What does it cost to align the spins of Fr³¹⁺?

The francium ion Fr³¹⁺ has 56 electrons and a fixed nucleus, with H = Σᵢ(−½∇ᵢ² − 87/rᵢ) + W (continuum, nonrelativistic, atomic units), where W sums 1/rᵢⱼ over 1540 pairs. Bound the lowest energy E(S) at total spin S = 0, 4, 8, 13, 17, 21, 23, 27 and 28, and compare it with the ground state's, E₀.

Bounds, including those on the percentage cost of full polarization, are rounded outwards (lower ones down, upper ones up). Gaps and percentages come from the printed numbers.

The Hartree–Fock determinant [Kr] 4d¹⁰ 4f¹⁰ ⁵I gives E₀ ≤ −22014. A multiplet of spin S or more has a component with 28 + S electrons up and 28 − S down, which fill levels separately. Without W, shell n holds n² of each at −3784.5/n²:

S | up, by shell | down, by shell | Σ 1/(2n²) | E(S) ≥
0 | 1 + 4 + 9 + 14 | 1 + 4 + 9 + 14 | 31/8 | −29330
4 | 1 + 4 + 9 + 16 + 2 | 1 + 4 + 9 + 10 | 1541/400 | −29160
8 | 1 + 4 + 9 + 16 + 6 | 1 + 4 + 9 + 6 | 1523/400 | −28819
13 | 1 + 4 + 9 + 16 + 11 | 1 + 4 + 9 + 1 | 3001/800 | −28394
17 | 1 + 4 + 9 + 16 + 15 | 1 + 4 + 6 | 109/30 | −27501
21 | 1 + 4 + 9 + 16 + 19 | 1 + 4 + 2 | 1571/450 | −26425
23 | 1 + 4 + 9 + 16 + 21 | 1 + 4 | 171/50 | −25886
27 | 1 + 4 + 9 + 16 + 25 | 1 | 3 | −22707
28 | 1 + 4 + 9 + 16 + 25 + 1 | 0 | 181/72 | −19028

This already excludes S = 28 for the ground state. Smearing the 56 electrons to Gaussians of width s lowers their repulsion, and their difference from a screening charge (charges q shaped like exp(−r²/a²)) has a positive Coulomb energy. Dropping that square gives Onsager's inequality W ≥ Σᵢu(rᵢ) − D, with u(r) = maxₛ[Σq erf(r/√(a² + s²))/r − 1/(√(2π)s)] and D = ΣΣqq′/√(π(a² + a′²)). That leaves independent electrons, whose lowest levels we add up. In −½∇² − 87/r + u with no condition on the spin, (q, a) = (1.7, 0.017), (5.8, 0.047), (15.6, 0.12), (32.7, 0.31) gives D ≤ 6416.40 and, per electron, the lower bounds 1s² −3350.56, 2s² −609.26, 2p⁶ −591.17, 3s² −178.97, 3p⁶ −169.98, 3d¹⁰ −152.86, 4s² −69.15, 4p⁶ −64.98, 4d¹⁰ −57.16, 4f¹⁰ −46.48, so E₀ ≥ −15937.66 − 6416.40 ≥ −22355.

Refitting the screening for each S, and taking a determinant of that spin, brackets each excitation energy:

S | determinant | E(S) ≤ | E(S) ≥ | E(S) − E₀
0 | [Kr] 4d¹⁰ 4f¹⁰ | −22013 | −22355 | 0 to 342
4 | [Kr] 4d¹⁰ 4f⁸ 5s 5p | −21993 | −22330 | 0 to 362
8 | [Kr] 4d⁷ 4f⁷ 5s 5p³ 5d² | −21905 | −22234 | 0 to 450
13 | [Ar] 3d¹⁰ 4s² 4p³ 4d⁵ 4f⁷ 5s 5p³ 5d⁵ 5f² | −21735 | −22050 | 0 to 620
17 | [Ar] 3d⁷ 4s 4p³ 4d⁵ 4f⁷ 5s 5p³ 5d⁵ 5f⁶ | −21287 | −21581 | 433 to 1068
21 | [Ne] 3s² 3p⁴ 3d⁵ 4s 4p³ 4d⁵ 4f⁷ 5s 5p³ 5d⁵ 5f⁷ 5g³ | −20672 | −20939 | 1075 to 1683
23 | [Ne] 3s 3p³ 3d⁵ 4s 4p³ 4d⁵ 4f⁷ 5s 5p³ 5d⁵ 5f⁷ 5g⁵ | −20328 | −20579 | 1435 to 2027
27 | 1s² 2s 2p³ 3s 3p³ 3d⁵ 4s 4p³ 4d⁵ 4f⁷ 5s 5p³ 5d⁵ 5f⁷ 5g⁹ | −17836 | −18030 | 3984 to 4519
28 | 1s 2s 2p³ 3s 3p³ 3d⁵ 4s 4p³ 4d⁵ 4f⁷ 5s 5p³ 5d⁵ 5f⁷ 5g⁹ 6s | −14409 | −14571 | 7443 to 7946

Here are the certificates for four of these rows. For S = 13, (q, a) = (2.3, 0.019), (8.9, 0.062), (22.8, 0.17), (21.5, 0.48) and D ≤ 5840.86 (the unrounded sum of self-energies near 111, 510, 1220, 384 and cross terms near 356, 346, 116, 1265, 446, 1086). For S = 17, (q, a) = (2.3, 0.019), (8.2, 0.059), (21.2, 0.17), (24, 0.5) and D ≤ 5487.76 (the unrounded sum of self-energies near 111, 455, 1055, 460 and cross terms near 343, 322, 124, 1090, 441, 1087). For S = 23, (q, a) = (2.2, 0.019), (8.5, 0.06), (15.8, 0.18), (29.3, 0.49) and D ≤ 4903.20 (the unrounded sum of self-energies near 102, 480, 553, 699 and cross terms near 335, 217, 148, 799, 569, 1001). For S = 28, (q, a) = (1.8, 0.027), (6.4, 0.079), (15.2, 0.2), (32.3, 0.48) and D ≤ 4083.16 (the unrounded sum of self-energies near 47.9, 207, 461, 867 and cross terms near 156, 153, 136, 510, 480, 1065). Lower bounds on the filled levels:

subshell | S = 13 | S = 17 | S = 23 | S = 28
1s | 1↑ 1↓ −3366.21 | 1↑ 1↓ −3378.79 | 1↑ 1↓ −3407.69 | 1↑ −3501.63
2s | 1↑ 1↓ −623.21 | 1↑ 1↓ −635.67 | 1↑ 1↓ −658.94 | 1↑ −705.91
2p | 3↑ 3↓ −605.48 | 3↑ 3↓ −618.17 | 3↑ 3↓ −642.52 | 3↑ −696.77
3s | 1↑ 1↓ −191.01 | 1↑ 1↓ −198.98 | 1↑ −213.28 | 1↑ −231.75
3p | 3↑ 3↓ −182.21 | 3↑ 3↓ −190.56 | 3↑ −205.67 | 3↑ −226.26
3d | 5↑ 5↓ −165.44 | 5↑ 2↓ −174.91 | 5↑ −191.90 | 5↑ −215.44
4s | 1↑ 1↓ −77.20 | 1↑ −80.69 | 1↑ −86.36 | 1↑ −92.82
4p | 3↑ −73.10 | 3↑ −76.70 | 3↑ −82.61 | 3↑ −89.67
4d | 5↑ −65.47 | 5↑ −69.35 | 5↑ −75.83 | 5↑ −83.52
4f | 7↑ −55.38 | 7↑ −59.67 | 7↑ −67.18 | 7↑ −74.75
5s | 1↑ −39.15 | 1↑ −40.33 | 1↑ −42.17 | 1↑ −44.40
5p | 3↑ −37.23 | 3↑ −38.41 | 3↑ −40.30 | 3↑ −42.70
5d | 5↑ −33.73 | 5↑ −34.95 | 5↑ −36.93 | 5↑ −39.40
5f | 2↑ −29.33 | 6↑ −30.56 | 7↑ −32.60 | 7↑ −34.75
5g | empty | empty | 5↑ −27.62 | 9↑ −28.95
6s | empty | empty | empty | 1↑ −25.85

So E(13) ≥ −16208.26 − 5840.86 ≥ −22050, E(17) ≥ −16092.53 − 5487.76 ≥ −21581, E(23) ≥ −15675.79 − 4903.20 ≥ −20579 and E(28) ≥ −10487.41 − 4083.16 ≥ −14571. As −21581 > −22014, every ground state of Fr³¹⁺ has S ≤ 16. S = 13 is not excluded: its determinant is 279 above the best one, but its gap is 315. Between neighbouring rows the bounds prove E(13) < E(17), E(17) < E(21), E(21) < E(23), E(23) < E(27) and E(27) < E(28).

Each gap, split by evaluating the steps in the determinant, against its exchange energy X (uncertified):

S | gap | smearing loss | dropped square | the rest | X | gap/X
0 | 342 | 149 | 189 | 4 | 357 | 0.96
4 | 337 | 147 | 187 | 3 | 355 | 0.95
8 | 329 | 143 | 184 | 2 | 350 | 0.94
13 | 315 | 136 | 176 | 3 | 348 | 0.91
17 | 294 | 126 | 165 | 3 | 339 | 0.87
21 | 267 | 113 | 151 | 3 | 330 | 0.81
23 | 251 | 106 | 143 | 2 | 330 | 0.76
27 | 194 | 78 | 114 | 2 | 306 | 0.63
28 | 162 | 59 | 100 | 3 | 284 | 0.57

From S = 0 to 28 the antiparallel pairs, which no Fermi hole keeps apart, go from 784 to 0, and the smearing loss from 42% to 21% of X. Full polarization costs between 33.8% and 35.6% of the total binding energy.